Delsarte–Yudin and Cohn–Woo three-point bounds for 39 particles on the sphere S¹⁵ with the Coulomb repulsion 1/r

N = 39 classical particles lie on the unit sphere in ℝ¹⁶, and r is the chord between two. The energy E sums 1/r over all 741 pairs, and E₀ is its minimum.

Bounds are rounded outwards (lower ones down, upper ones up). The percentages that pairs and triples leave or close come from the printed bounds, and shares of the slack are rounded so that they add up.

With t = x·y = 1 − r²/2, a pair has f(t) = 1/(2 − 2t)^(1/2). The zonal polynomials of S¹⁵ are P₁ = t, P₂ = (16t² − 1)/15, P₃ = (6t³ − t)/5, P₄ = (120t⁴ − 36t² + 1)/85, … By the addition theorem, each structure factor S_k = 1 + (2/39) Σ_pairs P_k(t) is a sum of squares. For h = Σ c_k P_k,
E = 760.5 c₀ − 19.5 h(1) + Σ_pairs (f − h) + 19.5 Σ_(k≥1) c_k S_k,
so E₀ ≥ 760.5 c₀ − 19.5 h(1) if h ≤ f and c₁, c₂, … ≥ 0.

Where should h touch f? The uniform moments are ⟨t^j⟩ = 0, 1/16, 0, 1/96, … If S₁ to S_m vanished, a particle's 38 partners would have Σ t^j = 39⟨t^j⟩ − 1 = −1, 23/16, −1, −19/32, … up to j = m. Rule m, the Gauss or Radau quadrature for these sums, puts w partners at each root t of a polynomial. As f's derivatives are nonnegative, its Hermite interpolant there is an h ≤ f. Each has c_k ≥ 0, and proves E₀ ≥ 19.5 Σ w f. The last column is the rule's own 1 + Σ w P_(m+1)(t), which no real configuration can make negative. All entries are calculated from the unrounded t and w.
m | polynomial | t (w) | f(t) | lower bound | S_(m+1)
1 | 38t + 1 | −1/38 (38) | 0.6980 | 517.20 | −1.5
2 | (t + 1)(592t − 7) | −1 (1.43), 0.012 (36.57) | 0.5000, 0.7113 | 521.18 | −0.52
3 | 352t² + 240t − 7 | −0.710 (2.8), 0.028 (35.2) | 0.5408, 0.7172 | 521.835 | 1.8
At m = 4, the rule has a root outside (−1, 1). Rule 3 has S₅ = 0.86, S₆ = 0.96, S₇ = 0.98, S₈ = 1.0, S₉ = 1.0, and nothing negative up to k = 16, so by duality those degrees add nothing.

For an explicit h of degree 3, round the nodes to −0.7, −0.7, 0, 0 (doubled where h is tangent). Calculated unrounded and shown to 6 decimals, f's divided differences are
order 0: 0.542326, 0.542326, 0.707107, 0.707107
order 1: 0.159508, 0.235401, 0.353553
order 2: 0.108419, 0.168789
order 3: 0.086243
h = 0.542326 + 0.159508(t + 0.7) + 0.108419(t + 0.7)² + 0.086243(t + 0.7)²t
= 0.707107 + 0.353553t + 0.22916t² + 0.086243t³
= 0.721429 + 0.367927 P₁ + 0.214837 P₂ + 0.071869 P₃.
Here f − h = (t + 0.7)²t² f⁽⁴⁾(ξ)/24 ≥ 0, h(1) = 1.37606 and E₀ ≥ 521.81.

Could real particles follow rule 3? Call its shells A, B. The polynomials ℓ_a = Σ ℓ_ak P_k that are 1 on shell a and 0 on the others are 0.038 − 1.3553 P₁, 0.962 + 1.3553 P₁. Sums of their products would be uniform averages, so a pair in shell c, at t, would carry 39 Σ ℓ_ak ℓ_bk P_k(t)/n_k − ℓ_a(1)δ_bc − ℓ_b(1)δ_ac triangles with the other sides a and b, where n_k = 1, 16 counts harmonics. The table uses the unrounded t and ℓ.
ab on c | Gram determinant | count
AA on A | −1.227 | −0.487
AB on A | 0.02 | 2.285
BB on A | 0.493 | 32.917
AA on B | 0.02 | 0.182
AB on B | 0.493 | 2.616
BB on B | 0.998 | 31.585
The count is negative for AA on A. About one particle, each of its B partners would see others at azimuthal cosines −0.711 (×2.616), 0.027 (×31.585), so (from the unrounded values) their structure factors on S¹⁴ would start 0, 0, 0.07, 1.81, 0.88, 0.94.

For three distinct particles x, y, z let u = x·y, v = x·z, p = y·z − uv and q = (1 − u²)(1 − v²). The zonal polynomials of the azimuths about x become Q₀ = 1, Q₁ = p, Q₂ = (15p² − q)/14, Q₃ = (17p³ − 3pq)/14, Q₄ = (323p⁴ − 102p²q + 3q²)/224, Q₅ = (399p⁵ − 190p³q + 15pq²)/224, … Averaged over triples, M_k[i, j] = 37⟨u^i v^j Q_k⟩ + ⟨u^(i+j) (1 − u²)^k⟩ is positive semidefinite, by the same addition theorem, and the Gram determinant requires q ≥ p². A semidefinite program adds this up to total degree D, and interval arithmetic verifies its bound.
D | moments | nearest shells t (w) with w > 0.06, uncertified | lower bound | seconds
6 | 22 | −1 (0.3), −0.66 (2.6), 0.02 (33.8), 0.16 (1.3) | 521.893 | 0.2
8 | 40 | −1 (0.1), −0.81 (1.7), −0.2 (4.5), 0.04 (31.6), 0.5 (0.1) | 522.067 | 0.6
10 | 66 | −1 (0.4), −0.76 (1.3), −0.31 (0.9), −0.02 (27.7), 0.15 (7.7) | 522.1229 | 1.8
12 | 101 | …, −0.91 (0.3), −0.71 (1.3), −0.14 (3.1), 0.01 (29.9), 0.22 (3.1) | 522.1508 | 4.3
14 | 146 | …, −0.73 (1.7), −0.34 (0.1), −0.0004 (33), 0.11 (0.3), 0.25 (2.5) | 522.1538 | 9.7
16 | 203 | −1 (0.4), −0.72 (1.7), −0.06 (0.9), 0.002 (32.4), 0.25 (2.5) | 522.1542 | 8.6

The best of 1000 numerical descents has, numerically, 2 kinds of site (25 + 14). Its pairs lie at t = −1 (×7), −0.809 (×25), −1/6 (×42), 0 (×600), 1/6 (×42), 0.309 (×25), where f = 0.5000, 0.5257, 0.6547, 0.7071, 0.7746, 0.8507 (at the unrounded t). Its verified energy gives 522.1542 ≤ E₀ ≤ 522.2022. Random positions average 538.18, so the correlation energy (the amount that the upper bound saves) is 15.98. Pairs alone leave 2.3% of the correlation energy. Triples close 15.8% of that at D = 6, 63.2% at D = 8, 78.4% at D = 10, 86.0% at D = 12, 86.8% at D = 14 and 86.9% at D = 16, leaving 0.30%.

At D = 8 the gain over pairs (uncertified) falls to 50% without M₀, 21% without M₁ and 58% without M₂. It stays above 95% without any one of q ≥ p², M₃ and M₄. At D = 16, S₁ to S₅ are 0, 0.0056, 0.017, 2.0, 0.49 in the relaxed optimum (where 0 means under 10⁻⁴) and 0, 0.0028, 0, 2.1, 0.35 in the trial. On the trial, the certificate's slack comes from M₂ (46%), penalized triangles (22%), M₃ (22%) and smaller terms (10%). No pair's slack can exceed the gap, so interval bounds on it show that a ground state has every r ≥ 0.36.